Bose–Hubbard model on the triangular lattice at fixed chemical potential: moment bootstrap

Each site of the infinite triangular lattice holds any number of bosons, n = b†b. A site has 6 neighbours.
H = −Σ_⟨ij⟩ (b_i†b_j + h.c.) + 20 Σ n_i(n_i − 1) − 40 Σ n_i.
Bound e, the lowest energy per site over all particle numbers.

Bounds and proved ranges are rounded outwards (lower ends down, upper ends up). Gaps come from the rounded bounds.

For a first lower bound, dropping (b_i − b_j)†(b_i − b_j) ≥ 0 from every bond leaves 20n(n − 1) − 46n on each site. For n = 0, 1, 2, … this convex function starts 0, −46, −52, −18, 56, so e ≥ −52.

Trial states give the upper bounds −44.01 from a mean-field product with ⟨n⟩ = 1.56 and |⟨b⟩| = 0.92; −44.10 from a product of clusters of 4 sites.

The bootstrap works with the moments of a large periodic lattice's ground state, which stays a ground state when averaged over the space group, complex conjugation and the global phase. Let 1 be a neighbour of site 0, and average over the choices. Then
e = −40⟨n⟩ + 20⟨b†²b²⟩ − 6⟨b₀†b₁⟩.
Minimizing this under constraints that the ground state obeys gives a lower bound. For any operators O, the matrix ⟨O†O′⟩ is positive (positivity), and ⟨[H, O]⟩ = 0 (stationarity). As no O can lower the energy, the matrix G(O, O′) = ½⟨O†[H, O′] + O′†[H, O]⟩ is positive too (stability). For example,
G(b, b) = 40⟨n⟩ − 40⟨b†²b²⟩ + 6⟨b₀†b₁⟩
G(b†, b†) = −40 + 40⟨n⟩ + 40⟨b†²b²⟩ − 6⟨b₀†b₁⟩
G(n, n) = 6⟨b₀†b₁⟩
G(b², b²) = 40⟨b†²b²⟩ − 80⟨b†³b³⟩ + 12⟨b₀†²b₀b₁⟩
G(b†b², b†b²) = −80⟨b†³b³⟩ − 40⟨b†⁴b⁴⟩ + 12⟨b₀†²b₀b₁⟩ + 6⟨b₀†³b₀²b₁⟩
G(b†², b†²) = −80 + 320⟨n⟩ + 440⟨b†²b²⟩ + 80⟨b†³b³⟩ − 24⟨b₀†b₁⟩ − 12⟨b₀†²b₀b₁⟩
G(b, b†b²) = −40⟨b†³b³⟩ + 6⟨b₀†²b₀b₁⟩

The first rung is positivity for the operators 1, b₀², b₀³, and b, b† and n on site 0 and its 6 neighbours. Later rungs add stationarity and stability, which grow with the moments in use, and these groups of operators with their adjoints (not counting any that the first rung has):
hops (12 operators): b_i†b_j, n_j on bonds at site 0
far (24 operators): b within two steps
cubics (62 operators): b_i, n_i b_i, n_i b_j, b_i†b_j² on the hops' bonds
pairs (25 operators): b_i², b_i b_j there
quartics (37 operators): b_i†²b_i², b_i†²b_i b_j, n_i n_j there
integers: ⟨O†(n₀ − m)(n₀ − m − 1)O′⟩ is positive, for m = 0…3 and O of degree 2 or less
Each dual certificate is checked in interval arithmetic. Its residual is controlled by a priori bounds ⟨b†ᵏbᵏ⟩ ≤ 2.2, 2.5, 1.8, 0.52, … for k = 1, 2, …, which follow from G(bᵏ, bᵏ) ≥ 0.

Each row keeps the earlier constraints. Where there was a choice, the first column shows the gap that each candidate would leave, and the best was taken. Gaps to −44.10 are relative to the size of the best trial state's hopping energy, which is 5.18.
gap if added | added | moments | largest matrix | e ≥ | gap | seconds (other candidates excluded)
– | first rung | 9 | 8 | −54.46 | 200% | 0.03
– | stationarity and stability | 14 | 8 | −54.46 | 200% | 0.03
hops 54%, far 200%, cubics 84%, pairs 200%, quartics 83%, integers 152% | hops | 61 | 20 | −46.90 | 54% | 0.07
far 54%, cubics 52%, pairs 54%, quartics 20%, integers 54%* | quartics | 168 | 57 | −45.16 | 20% | 0.2
far 20%, cubics 20%, pairs 20%, integers 17% | integers | 168 | 57 | −44.98 | 17% | 0.3
far 17%, cubics 16%, pairs 17% | cubics | 406 | 57 | −44.94 | 16% | 1
far 14%, pairs 16% | far | 527 | 57 | −44.83 | 14% | 2
– | pairs | 527 | 57 | −44.83 | 14% | 3
The last rung has 51 stationarity equations. Its gap is 52%* without quartics, 45% without stability, 20% without hops, 18% without integers, 17% without cubics, 16% without far and still 14% without stationarity or without pairs. An asterisk means that the solver stalled short of the optimum, and the entry is the best that was certified with those constraints or some of them.

Some optimal moments of the first and last rungs follow. They are uncertified, and quantities at an optimum use their unrounded values. Extremizing a moment on the last rung, with the energy held below the best trial state's, proves a range for it. A dash marks a first-rung moment that isn't in e.
moment | first rung | last rung | proved range
⟨n⟩ | 1.65 | 1.60 | 1.37 to 1.79
⟨b†²b²⟩ | 1.07 | 1.24 | 0.77 to 1.62
⟨b₀†b₁⟩ | 1.65 | 0.96 | 0.75 to 1.05
⟨n₀n₁⟩ | – | 2.50 | 1.83 to 3.14
⟨b†³b³⟩ | – | 0.13 | 0.03 to 0.22
At the last optimum, G(b, b†b²)² ≤ G(b, b) G(b†b², b†b²) reads 1.61² ≤ 20.0 × 3.23. The density is strictly between 1 and 2, which excludes a Mott insulator of integer filling. In all, −44.83 ≤ e ≤ −44.10. Fitted to the last rung's moments, the operator A ≈ b₀ + 3.02n₀b₀ − 1.12 Σ_j b_j + 0.49n₀ Σ_j b_j − 0.32 Σ_j n_j b_j has ⟨A†A⟩ = 0.045 before rounding, against 1.6 for its first term alone, so its square is a nearly tight constraint.

With stationarity, stability, hops, quartics and integers added, at other chemical potentials:
coefficient of Σ n | e ≥ | trial state's e | ⟨n⟩
−20 | −20.52 | −20.29 | 0.972 to 1.045
−30 | −31.03 | −30.49 | 1.00 to 1.40
−50 | −62.80 | −61.46 | 1.65 to 2.08
−60 | −82.53 | −81.15 | 1.85 to 2.28